A four-state model of the occupation of 4b₂ in thioketene, bounded by hand

Thioketene, H₂CCS, is planar (yz), with C–C′–S in that order along the twofold axis z. It has C–H = 1.09 Å, C–C′ = 1.31 Å, C′–S = 1.56 Å and ∠HCC′ = 121°. Take the Coulomb Hamiltonian Ĥ of 8 electrons (22 more are frozen) in 7 orbitals: 9a₁² 2b₁² 3b₂² 3b₁² of Hartree–Fock (RHF) in cc-pVDZ, and the span of their 3 most occupied MP2 natural virtuals. A is the occupation of 4b₂, the number of electrons in that orbital.

Keep only the RHF determinant Φ and the normalized parts 3b₂² → 4b₂² of ĤΦ, 9a₁ 3b₂ → 4b₂ 10a₁ of ĤΦ and 3b₁² → 4b₁² of ĤΦ. In that order, rounding defines a finite model. With rows separated by semicolons, the energy above Φ's, in 0.01 Eh, is
H = [0, 10, 13, 8; 10, 63, 12, 0; 13, 12, 117, 0; 8, 0, 0, 66],
and A = 0.1B, with
B = [0, 0, 0, 0; 0, 20, 0, 0; 0, 0, 10, 0; 0, 0, 0, 0].
Enclose ⟨B⟩ in the lowest eigenvector ψ of H, whose eigenvalue is E₀. Bounds are rounded outwards.

The bounds on s² and 2sΔ, and the second proof's energy U, are rounded up before they are used. Widths and the percentage come from the printed numbers.

Without its first row and column, H has Gershgorin discs that start at 63 − 12 = 51, 117 − 12 = 105 and 66. By interlacing, its second eigenvalue is at least β = 51. The discs of B give 0 ≤ B ≤ 20. A trial vector with mean energy U and variance σ² is within an angle of ψ whose sine s obeys s² ≤ σ²/(σ² + (β − U)²). If B has mean b and variance Δ² in it, splitting ψ along and across it gives b − 2sΔ − s²(b − 0) ≤ ⟨B⟩ ≤ b + 2sΔ + s²(20 − b).

Φ itself has U = b = 0, σ² = 10² + 13² + 8² = 333 and Δ² = 0. So s² ≤ 333/(333 + 51²) ≈ 0.114, 2sΔ ≤ 0, and ⟨B⟩ lies in [0.0, 2.3].

First-order perturbation theory gives (1, −10/63, −13/117, −8/66), and 20 times that rounds to v = (20, −3, −2, −2). Then v·v = 417, Hv = (−72, −13, −10, 28) and Bv = (0, −60, −20, 0), so U = −1437/417 ≈ −3.44604, σ² = 6237/417 − U² ≈ 3.0816, b = 220/417 ≈ 0.528 and Δ² = 4000/417 − b² ≈ 9.314. So s² ≤ 3.0816/(3.0816 + 54.446²) ≈ 0.00104, 2sΔ ≤ 0.197, and ⟨B⟩ lies in [0.33, 0.75].

Correcting each entry but the first by its residual over H_ii − U gives (20, −3 + 23.3/66.4, −2 + 16.9/120.4, −2 − 21.1/69.4), and 5 times that rounds to v = (100, −13, −9, −12). Then v·v = 10394, Hv = (−343, 73, 91, 8) and Bv = (0, −260, −90, 0), so U = −36164/10394 ≈ −3.479315, σ² = 131323/10394 − U² ≈ 0.52887, b = 4190/10394 ≈ 0.403 and Δ² = 75700/10394 − b² ≈ 7.121. So s² ≤ 0.52887/(0.52887 + 54.479²) ≈ 0.000179, 2sΔ ≤ 0.0715, and ⟨B⟩ lies in [0.33, 0.48].

A second proof needs no gap. If H + λB − L is positive, its mean in ψ gives λ⟨B⟩ ≥ L − E₀ ≥ L − U, with U = −3.4793 from the last v. Each L is just under the lowest eigenvalue of H + λB, found numerically, at the best of 12 round λ of each sign. For λ = 0.2 and L = −3.4027 that matrix is [3.4027, 10, 13, 8; 10, 70.4027, 12, 0; 13, 12, 122.4027, 0; 8, 0, 0, 69.4027]. Eliminating from the last row up, exactly but shown rounded, leaves [2.48055, 10, 13; 10, 70.4027, 12; 13, 12, 122.4027], then [1.09986, 8.72552; 8.72552, 69.22626], and finally 1.09986 − 8.72552²/69.22626 ≈ 6×10⁻⁵. All pivots are positive, so ⟨B⟩ ≥ (−3.4027 + 3.4793)/0.2 = 0.383.

For λ = −0.2 and L = −3.5743 that matrix is [3.5743, 10, 13, 8; 10, 62.5743, 12, 0; 13, 12, 118.5743, 0; 8, 0, 0, 69.5743]. Eliminating from the last row up, exactly but shown rounded, leaves [2.65442, 10, 13; 10, 62.5743, 12; 13, 12, 118.5743], then [1.22915, 8.68437; 8.68437, 61.35987], and finally 1.22915 − 8.68437²/61.35987 ≈ 4×10⁻⁵. All pivots are positive, so ⟨B⟩ ≤ (−3.5743 + 3.4793)/(−0.2) = 0.475.

The second proof's interval is 1.6 times narrower than the first proof's best. Together they put ⟨B⟩ in [0.383, 0.475], and this model's ⟨A⟩ in [0.0383, 0.0475]. Diagonalization (uncertified) gives E₀ = −3.4844, a second eigenvalue of 61.1 against β = 51, and ⟨B⟩ = 0.428, of whose size the width is 21%. With all ¹A₁ states of these orbitals, ⟨A⟩ would be 0.05; the bounds cover neither the truncation nor the rounding.